12 repelling beads joined by 11 springs into a tree

Classical beads a to l move in a plane. Each of the springs ab, bc, cd, cj, ck, cl, de, dg, dh, di, ef has the energy r²/2, and each of the 66 pairs of beads adds 1/r², r being their distance. Springs can cross. Enclose the lowest energy E₀.

Bounds are rounded outwards (lower ones down, upper ones up), the best c down, and energies in other dimensions up. Unless stated otherwise, gaps come from the printed bounds.

For any w > 0, 1/r² ≥ m(w) − wr²/2 with m = √(2w), and equality at w = 2/r⁴. Giving each pair a weight w leaves Σ m(w) plus a quadratic form in the positions, with the matrix Ω = L − L(w), where L is the springs' graph Laplacian and L(w) that of the weights. So Ω ⪰ 0 proves E₀ ≥ Σ m(w).

Equal weights. The degrees are 1, 2, 5, 5, 2, 1, 1, 1, 1, 1, 1, 1, and det(λ − L) = λ(λ − 1)⁴(λ³ − 8λ² + 16λ − 6)(λ⁴ − 10λ³ + 24λ² − 14λ + 2). Its lowest nonzero root, 0.2154, must cover the eigenvalue 12w of L(w), so w = 0.01795 and E₀ ≥ 12.50.

Paths. There are 11, 22, 24, 8, 1 pairs at graph distances D = 1, 2, 3, 4, 5. Try w = c/D⁴. By Cauchy–Schwarz a pair's r² is at most D times the sum of r² along a shortest path, so it loads each spring there by c/D³, shared equally among such paths. The loads, divided by c, are
cd: 1 + 8/8 + 18/27 + 8/64 + 1/125 = 2.7997
bc de: 1 + 5/8 + 8/27 + 5/64 + 1/125 = 2.0074
cj ck cl dg dh di: 1 + 4/8 + 5/27 + 1/64 = 1.7008
ab ef: 1 + 1/8 + 4/27 + 4/64 + 1/125 = 1.3436
Loads up to 1 keep Ω ⪰ 0, so c ≈ 0.3572. The unrounded c gives m ≈ 0.8452, 0.2113, 0.0939, 0.0528, 0.0338 and E₀ ≥ 16.65. Testing Ω directly allows c = 0.5165, for 20.02.

Free weights. E is convex in the Gram matrix of the beads, so its minimum in 11 dimensions is easy to find, and its unrounded distances give the best w, here rounded down.
pairs | D | r | w | m | r in 2D
ab ef | 1 | 1.285 | 0.734 | 1.2116 | 1.29
bc de | 1 | 1.528 | 0.367 | 0.8567 | 1.64
cd | 1 | 1.837 | 0.175 | 0.5916 | 2.11
cj ck cl dg dh di | 1 | 1.410 | 0.505 | 1.0050 | 1.34–1.46
ac df | 2 | 2.811 | 0.032 | 0.2530 | 2.94
bd ce | 2 | 2.932 | 0.027 | 0.2324 | 3.63
bj bk bl eg eh ei | 2 | 2.217 | 0.0827 | 0.4067 | 1.62–2.70
cg ch ci dj dk dl | 2 | 2.662 | 0.0398 | 0.2821 | 2.38–3.43
gh gi hi jk jl kl | 2 | 2.130 | 0.0971 | 0.4407 | 1.49–2.70
ad cf | 3 | 4.106 | 0.00703 | 0.1186 | 4.88
aj ak al fg fh fi | 3 | 3.296 | 0.0169 | 0.1838 | 2.62–3.91
be | 3 | 3.936 | 0.00833 | 0.1291 | 5.23
bg bh bi ej ek el | 3 | 3.591 | 0.012 | 0.1549 | 3.42–4.76
gj gk gl hj hk hl ij ik il | 3 | 3.360 | 0.0156 | 0.1766 | 1.84–4.83
ae bf | 4 | 5.027 | 0.00313 | 0.0791 | 6.50
ag ah ai fj fk fl | 4 | 4.661 | 0.00423 | 0.0920 | 4.51–5.92
af | 5 | 6.036 | 0.0015 | 0.0548 | 7.78
Ω has the diagonal 0.159, 0.576, 2.758, 2.758, 0.576, 0.159, 0.098, 0.098, 0.098, 0.098, 0.098, 0.098, and exact elimination finds only the positive pivots 0.159, 0.131, 0.194, 0.530, 0.311, 0.0005, 0.001, 0.001, 0.0009, 0.0008, 0.0006. So E₀ ≥ 23.25. Weights of 14 digits (0.01 s) give 23.27, and with the best of 150 descents in 2D,
23.27 ≤ E₀ ≤ 24.86.

Relative to the upper bound, the gap is 50% with equal weights, 33% with paths, 19% with the best c and 6.4% with free weights. The relaxed optimum spans 7 dimensions (numerically), with Σx² = 34.1, 6.40, 5.94, 2.27, 2.27, 2.27, 2.27 along its principal axes. The trial has Σx² = 57.1, 11.3. Of the gap, from unrounded values, 0.3% is the quadratic form Ω, and the tangents lose 99.7%, led by the rows of gh (24.5%), bj (24.1%) and gj (22.4%). The best energies found in 1D (35.46) and in 3D (23.63) obey the same bound.